Glauber dynamics of the Ising antiferromagnet on the centred square lattice

Every site of the centred square lattice (each corner site has 4 axial bonds and 4 diagonal bonds; each centre site has 4 diagonal bonds) has a spin + or −. A configuration's weight has a factor 2/3 per bond with equal spins. At rate 1 each site is redrawn given the rest. Bound the generator's least nonzero decay rate Δ, for all large periodic systems whose sides are multiples of 6 cells.

All bounds and ranges are rounded outwards (lower limits down, upper ones up). The percentage width comes from the printed bounds.

Dobrushin's bound. A one-site difference between two coupled copies heals at rate 1. It spreads to a neighbour no faster than its influence, the total variation by which it changes that neighbour's law. So Δ ≥ 1 − Σ influence. Throughout, outside neighbours are treated as independent, even if shared or adjacent, which only adds cases. A site's law, as one neighbour (the partner) changes, with one row for each value of its odds:
other neighbours | odds +:− without the partner | P(+) if the partner is +, − | influence (decimals rounded up)
corner site, axial bond (largest only):
axial +++, diagonal +++− | 32:243 | 64/793, 16/97 | 0.0843
axial +++, diagonal ++−− | 8:27 | 16/97, 4/13 | 180/1261
axial +++, diagonal +−−− | 2:3 | 4/13, 1/2 | 5/26
axial +++, diagonal −−−− | 3:2 | 1/2, 9/13 | 5/26
axial ++−, diagonal −−−− | 27:8 | 9/13, 81/97 | 180/1261
corner site, diagonal bond (largest only):
axial ++++, diagonal ++− | 32:243 | 64/793, 16/97 | 0.0843
axial ++++, diagonal +−− | 8:27 | 16/97, 4/13 | 180/1261
axial ++++, diagonal −−− | 2:3 | 4/13, 1/2 | 5/26
axial +++−, diagonal −−− | 3:2 | 1/2, 9/13 | 5/26
axial ++−−, diagonal −−− | 27:8 | 9/13, 81/97 | 180/1261
centre site, diagonal bond:
diagonal +++ | 8:27 | 16/97, 4/13 | 180/1261
diagonal ++− | 2:3 | 4/13, 1/2 | 5/26
diagonal +−− | 3:2 | 1/2, 9/13 | 5/26
diagonal −−− | 27:8 | 9/13, 81/97 | 180/1261
Here weighting corner and centre sites 3:2 multiplies each term by the neighbour's weight over the site's, and 1 − max(4·5/26 + (8/3)·5/26, 6·5/26) is −11/39, so it fails.

Pairs. Minus the generator is a sum H of projectors hₓ = 1 − (conditional average over site x), which commute unless adjacent, so H² ≥ H + Σ{h,h′} over bonds. Also {h,h′} ≥ −c(th + h′/t) for any t > 0, with c the two sites' maximal correlation given the rest. The largest distinct values:
bond | their odds without each other | joint weights | c²
axial | 2:3, 2:3 | [[4,9], [9,9]] | 45²/(13·18·13·18) = 25/676
diagonal | 2:3, 2:3 | [[4,9], [9,9]] | 45²/(13·18·13·18) = 25/676
So the largest c on each bond equals the largest influence, and this gains nothing on Dobrushin.

Clusters. A semidefinite program shares the products in H² among the bonds and the connected sets of k sites, so that each set's Σb{h,h′} + Σah is ≥ 0 for every boundary. Then Δ ≥ 1 − Σa, summed over the sets that contain a site.
k | shapes | boundary cases | Δ ≥ (each a constant) | Δ ≥ (each a depends on the neighbours) | unknowns in the latter | seconds
2 | 2 | 68 | fails (≈ −0.24) | fails (≈ −0.17) | 40 | 0.1
3 | 5 | 806 | 0.230 | 0.286 | 231 | 3
Without the positive products of non-neighbours, k = 3 gives 0.284.

Upper bound. Δ ≤ ⟨H²⟩/⟨H⟩ for any test function. Take Σεₓuₓ, with u = 1, −1 on +, − and ε having phases in multiples of π/3 whose differences have mean cosine −1 on axial bonds and 0 on diagonal bonds (averaging over the pattern's symmetric images gives every such bond that mean), of size 4:1 on corner and centre sites. With dₓ = hₓuₓ, the ratio is 1 + 2Σ_bonds Re(ε*ε′)⟨dd′⟩/Σ_sites |ε|²⟨d²⟩. Each average lies between its extremes over all boundary conditions of a surrounding patch:
patch | ⟨d²⟩ corner | ⟨d²⟩ centre | ⟨dd′⟩ axial | ⟨dd′⟩ diagonal | Δ ≤
14 sites (0.2 s) | 0.69 to 0.83 | 0.842 to 0.923 | 0.101 to 0.144 | 0.123 to 0.156 | 0.545
20 sites (3 s) | 0.74 to 0.819 | 0.886 to 0.909 | 0.11 to 0.137 | 0.135 to 0.152 | 0.498
Per cell, the last is 1 + (−64·0.11)/(16·0.819 + 0.909). So 0.286 ≤ Δ ≤ 0.498, a width of 43% of the upper bound.